Chiral Rabi model with a Stark term: bounds on ⟨a†a⟩

A doublet (σz = ±1, σ₊ = σ₋† = |↑⟩⟨↓|) couples to untruncated oscillators a and b. In units of a's quantum,
H = a†a + 2b†b + 0.1σz − 0.5σz a†a + 0.2(aσ₊ + a†σ₋) + 0.2(b†σ₊ + bσ₋).
Enclose ⟨a†a⟩ in the lowest of the states that H connects to |0,0,↓⟩ (no quanta in a, none in b).

Bounds are rounded outwards (lower ones down, upper ones up), and pivots are rounded down. Widths come from the printed numbers.

aσ₊ annihilates |0,0,↓⟩, and b†σ₊ and a†σ₋ alternately generate |0,0,↓⟩, |0,1,↑⟩, |1,1,↓⟩, |1,2,↑⟩, |2,2,↓⟩, …. In this chain d(n) = ⟨n|H|n⟩ and β(n) = ⟨n−1|H|n⟩², counting sites from 0.
|j,j,↓⟩: d(2j) = j + 2j − 0.1 + 0.5j = 3.5j − 0.1, β(2j) = 0.04j.
|j,j+1,↑⟩: d(2j+1) = j + 2(j+1) + 0.1 − 0.5j = 2.5j + 2.1, β(2j+1) = 0.04(j+1).
Thus d = −0.1, 2.1, 3.4, 4.6, 6.9, 7.1, 10.4, 9.6, … and β = 0, 0.04, 0.04, 0.08, 0.08, 0.12, 0.12, 0.16, ….

The lowest state is a trial state for H + εa†a, whose lowest level therefore obeys E(ε) ≤ E(0) + ε⟨a†a⟩. So E(0) is needed from above, and E(±ε) from below. The state ψ = (100, −9, 1) has Σψ² = 10082 and Σdψ² = −1000 + 170.1 + 3.4 = −826.5, and the links subtract 2(900√0.04 + 9√0.04) ≥ 363.6, so ⟨H⟩ ≤ (−826.5 − 363.6)/10082 ≤ −0.118. Its own value of a†a, (1)/10082 ≈ 9.92e-5, is no bound.

For ε = 0.05, d(2j) = 3.55j − 0.1 and d(2j+1) = 2.55j + 2.1. For any weight q > 0, a link can lower the energy by at most qψ(n)² + (β/q)ψ(n−1)², by a completed square. So H ≥ diag R, with R(n) = d(n) − q(n) − β(n+1)/q(n+1) and q(0) = 0. The weights q(2j) = 2j and q(2j+1) = 2(j+1) give
R(2j) = 3.55j − 0.1 − 2j − 0.02 = 1.55j − 0.12,
R(2j+1) = 2.55j + 2.1 − 2(j+1) − 0.02 = 0.55j + 0.08.
Beyond site 3, R(n) ≥ R(5) = 1.18 ≥ x = −0.1183, so there the pivots of H − x, eliminated inwards by p(n) = d(n) − x − β(n+1)/p(n+1), are at least q(n). From q(4) = 4, rounding down:
p(3): 4.7683 − 0.08/4 → 4.7483
p(2): 3.5683 − 0.08/4.7483 → 3.5514
p(1): 2.2183 − 0.04/3.5514 → 2.207
p(0): 0.0183 − 0.04/2.207 → 0.0001
All are positive, so E(0.05) ≥ −0.1183.

For ε = −0.05, d(2j) = 3.45j − 0.1 and d(2j+1) = 2.45j + 2.1. The same q gives R(2j) = 1.45j − 0.12 and R(2j+1) = 0.45j + 0.08. Beyond site 3, R(n) ≥ R(5) = 0.98 ≥ x = −0.1183, and from q(4) = 4:
p(3): 4.6683 − 0.08/4 → 4.6483
p(2): 3.4683 − 0.08/4.6483 → 3.451
p(1): 2.2183 − 0.04/3.451 → 2.2067
p(0): 0.0183 − 0.04/2.2067 → 0.0001
So E(−0.05) ≥ −0.1183.

Hence ⟨a†a⟩ ≥ (−0.1183 + 0.118)/0.05 = −0.006 (which is trivial) and ⟨a†a⟩ ≤ (−0.118 + 0.1183)/0.05 = 0.006. With more digits in the energies, and ⟨a†a⟩ ≈ 2.67e-5 as the scale:
last site kept | ε | lower | upper | width/⟨a†a⟩
1 | ±0.1 | −0.0017 | 0.0017 | 127
1 | ±0.01 | −0.017 | 0.017 | 1273
1 | ±0.001 | −0.17 | 0.17 | 12734
3 | ±0.1 | 0.0000259 | 0.0000275 | 0.060
3 | ±0.01 | 0.00002641 | 0.00002696 | 0.021
3 | ±0.001 | 0.0000247 | 0.0000287 | 0.15
5 | ±0.1 | 0.0000259 | 0.0000275 | 0.060
5 | ±0.01 | 0.00002660 | 0.00002677 | 0.0064
5 | ±0.001 | 0.00002660 | 0.00002670 | 0.0037

The curvature −E″(0) ≈ 1.5e-5 adds about 1.5e-5|ε| to the width at small ε, while errors in the energies are divided by |ε|. From the row with last site 5 and ε = ±0.001, 0.00002660 ≤ ⟨a†a⟩ ≤ 0.00002670.